Weighted cluster bounds for the t–J model on the two-leg ladder at n = 3/8

Spin-½ electrons move on an infinite one-dimensional lattice with sites A and B in each cell, and the operators c are projected so that no site is doubly occupied. Each cell's bonds, with the far end's cell offset in brackets, are of two types:
  α (legs): A–A(1), B–B(1)
  β (rungs): A–B
Each site has three bonds.

  H = Σ_bonds [−t T_ij + J(S_i·S_j − (1/4) n_i n_j)],

with T_ij = Σ_σ (c†_iσ c_jσ + h.c.), n_i = n_i↑ + n_i↓ and S_i the spin at i. Here t = 1 and J = 0.4. There are n = 3/8 electrons per site, or 3/4 per cell, and e is the ground-state energy per site. How well do clusters of 2 to 10 sites bound e from below?

Bounds are rounded outwards (lower ones down, upper ones up). Unless stated otherwise, gaps and percentages come from the printed numbers.

Single bonds. Sharing each site's terms equally among its bonds writes H − μ Σ n_i, with μ = −3, as a sum of two-site operators h.
  α, 2 per cell: h = −T_12 + 0.4 S_1·S_2 − 0.1 n_1 n_2 + (n_1 + n_2). With N = 0 to 2 electrons the lowest levels are 0, 0 and 1.6.
  β, 1 per cell: the same h as α.
A cell has ⟨Σ n_i⟩ = 0.75, so e ≥ [2 × (0) + 0 − 3 × 0.75]/2 = −1.1250.

Upper bounds come from trial states. Uncorrelated sites, filled at random, have energy −27/1280. A Fermi sea with one fixed spin direction on each site (a net spin of 0.19 per site) gives e ≤ −0.6766. Matrix-product states of bond dimension 16, 40 and 100 give e ≤ −0.7934, −0.7992 and −0.8004. A gap is the distance from a lower bound to −0.8004, relative to the energy −27/1280 + 0.8004 ≈ 0.7793 gained over the uncorrelated sites.

Anderson's clusters. Averaging a ground state over the lattice's symmetries keeps its energy and gives equivalent terms equal means. All sites are equivalent. So if a cluster operator h has the same total coefficient, for each type of term, as one cell of H − μ Σ n_i, then 2e − 0.75μ = ⟨h⟩, which is at least the lowest level λ of h over all sectors of particle number and Sᶻ. Each bound has its own best μ, and a cluster's means refer to a mixture of the lowest states of h with the right density. The table gives the lower bound on e when each total is shared equally, and when the shares are optimized. Sites are named by position, so B1 is site B of cell 1.
row | sites | shape | bonds | largest sector | equal weights | optimized | gap | seconds
(a) | A0 B0 A1 | path | 1α 1β | 6 | −1.1344 | −1.0550 | 33% | <0.1
(b) | A0 B0 A1 B1 | 4-ring | 2α 2β | 12 | −0.9653 | −0.9653 | 21% | <0.1
(c) | A0 A1 B1 A2 | star | 2α 1β | 12 | −0.9856 | −0.9431 | 18% | <0.1
(d) | A0 B0 A1 B1 A2 | 4-ring, one dangling site | 3α 2β | 30 | −0.9698 | −0.9373 | 18% | 0.1
(e) | A0 B0 A1 B1 A2 B2 | two 4-rings | 4α 3β | 90 | −0.8994 | −0.8840 | 11% | 0.1
(f) | A0 B0 A1 B1 A2 B2 A3 | two 4-rings, one dangling site | 5α 3β | 210 | −0.8825 | −0.8593 | 7.6% | 0.6
(g) | A0 B0 A1 B1 A2 B2 A3 B3 | three 4-rings | 6α 4β | 560 | −0.8600 | −0.8389 | 4.9% | 0.5
(h) | A0 B0 A1 B1 A2 B2 A3 B3 A4 | three 4-rings, one dangling site | 7α 4β | 1680 | −0.8605 | −0.8350 | 4.4% | 3
(i) | A0 B0 A1 B1 A2 B2 A3 B3 A4 B4 | four 4-rings | 8α 5β | 4200 | −0.8525 | −0.8300 | 3.8% | 3
With equal weights (d) and (h) each lose to some smaller cluster. Optimized, (g) with 8 sites beats every equal-weight row. At equal size, optimized (c) beats (b) despite having fewer bonds.

Number the sites as listed, from 1. Row (a) has bonds α 13, β 12. Its optimized weights, at μ = −1.26, round to
  h = −2 T_13 − T_12 + 0.8 S_1·S_3 + 0.4 S_1·S_2 − 0.2 n_1 n_3 − 0.1 n_1 n_2 + 1.67 n_1 − 0.05 n_2 + 0.9 n_3.
With 0, 1, 2, … electrons the lowest levels are about 0.00, −1.165, −1.167, 1.57. The proved minimum gives e ≥ [−1.1666 − 1.26 × 0.75]/2 = −1.0558. A separate certificate, not shown, has less rounded coefficients, and its own minimum over all particle numbers gives −1.0550.

Row (d) has bonds α 13 24 35, β 12 34. Its optimized weights, at μ = −1.72, round to
  h = −1.08 T_13 − 0.38 T_24 − 0.54 T_35 − 0.2 T_12 − 0.8 T_34 + 0.47 S_1·S_3 + 0.31 S_2·S_4 + 0.02 S_3·S_5 + 0.12 S_1·S_2 + 0.28 S_3·S_4 − 0.34 n_1 n_3 − 0.13 n_2 n_4 + 0.27 n_3 n_5 + 0.06 n_1 n_2 − 0.16 n_3 n_4 + 0.76 n_1 + 0.44 n_2 + 1.33 n_3 + 0.73 n_4 + 0.18 n_5.
The levels are about 0.00, −0.583, −0.585, −0.17, 0.63, 2.51. The proved minimum gives e ≥ [−0.5848 − 1.72 × 0.75]/2 = −0.9374. A separate certificate with less rounded coefficients gives −0.9373.

Row (e) has bonds α 13 24 35 46, β 12 34 56. Its optimized weights, at μ = −0.56, round to
  h = −2(T_13 + T_24 + T_35 + T_46)/4 − 0.14(T_12 + T_56)/2 − 0.86 T_34 + 0.8(S_1·S_3 + S_2·S_4 + S_3·S_5 + S_4·S_6)/4 + 0.22(S_1·S_2 + S_5·S_6)/2 + 0.18 S_3·S_4 − 0.2(n_1 n_3 + n_2 n_4 + n_3 n_5 + n_4 n_6)/4 + 0.46(n_1 n_2 + n_5 n_6)/2 − 0.56 n_3 n_4 − 0.31(n_1 + n_2 + n_5 + n_6)/4 + 1.43(n_3 + n_4)/2.
The levels are about 0.00, −0.85, −1.347, −1.350, −1.308, −0.68, 0.30. The proved minimum gives e ≥ [−1.3503 − 0.56 × 0.75]/2 ≥ −0.8852. A separate certificate with less rounded coefficients gives −0.8840.

Row (g) has bonds α 13 24 35 46 57 68, β 12 34 56 78. In its certificate, at μ = −1.01, h is the sum over rows of the coefficient times the average of the operators.
operators | equal share | mean at equal shares (uncertified) | optimized coefficient, rounded
T_ij on α bonds, total −2:
  T_13, T_24, T_57, T_68 | 2/3 | 0.58 | −1.02
  T_35, T_46 | 1/3 | 0.50 | −0.98
T_ij on β bonds, total −1:
  T_12, T_78 | 1/2 | 0.59 | 0.02
  T_34, T_56 | 1/2 | 0.52 | −1.02
S_i·S_j on α bonds, total 0.8:
  S_1·S_3, S_2·S_4, S_5·S_7, S_6·S_8 | 2/3 | −0.03 | 0.75
  S_3·S_5, S_4·S_6 | 1/3 | −0.01 | 0.05
n_i n_j on α bonds, total −0.2:
  n_1 n_3, n_2 n_4, n_5 n_7, n_6 n_8 | 2/3 | 0.07 | −0.01
  n_3 n_5, n_4 n_6 | 1/3 | 0.10 | −0.19
S_i·S_j on β bonds, total 0.4:
  S_1·S_2, S_7·S_8 | 1/2 | −0.04 | 0.01
  S_3·S_4, S_5·S_6 | 1/2 | −0.09 | 0.39
n_i n_j on β bonds, total −0.1:
  n_1 n_2, n_7 n_8 | 1/2 | 0.05 | 0.03
  n_3 n_4, n_5 n_6 | 1/2 | 0.12 | −0.13
n_i, total 2.02:
  n_1, n_2, n_7, n_8 | 1/2 | 0.36 | 0.2
  n_3, n_4, n_5, n_6 | 1/2 | 0.39 | 1.82
The levels are about 0.00, −0.64, −0.922, −0.923, −0.920, −0.82, −0.56, 0.09, 1.11. The proved minimum gives e ≥ [−0.9226 − 1.01 × 0.75]/2 ≥ −0.8401. A separate certificate with less rounded coefficients gives −0.8389. Equal weights let ⟨T_13⟩ exceed ⟨T_35⟩ by 0.08, and the optimum brings both to about 0.52.

Reweighting (g) gains 0.0211, or 35% of its gap at equal weights. By the unrounded bounds of separate runs, reweighting only n_i n_j gives 38% of that gain, only S_i·S_j gives 38%, only T_ij gives 27% and only n_i gives 6%. Reweighting all but n_i n_j gives over 99%, all but S_i·S_j gives 98%, all but T_ij gives 69% and all but n_i gives 86%.

The gap 0.0385 of (g) splits among the terms of H by the difference of their uncertified means:
term | coefficient per site | mean in the bound | in the best trial state | part of the gap
T_ij on α bonds | −1 | 0.521 | 0.484 | 0.037
T_ij on β bonds | −0.5 | 0.565 | 0.560 | 0.003
S_i·S_j on α bonds | 0.4 | −0.029 | −0.027 | 0.001
n_i n_j on α bonds | −0.1 | 0.085 | 0.093 | −0.001
S_i·S_j on β bonds | 0.2 | −0.057 | −0.061 | −0.001
n_i n_j on β bonds | −0.05 | 0.080 | 0.084 | −0.0002

Result: −0.8300 ≤ e ≤ −0.8004, a gap of 3.8%. The lower bound comes from row (i), by a separate certificate that is not shown. The best mean-field energy found, −0.6766, is too high by 0.1238 to 0.1534.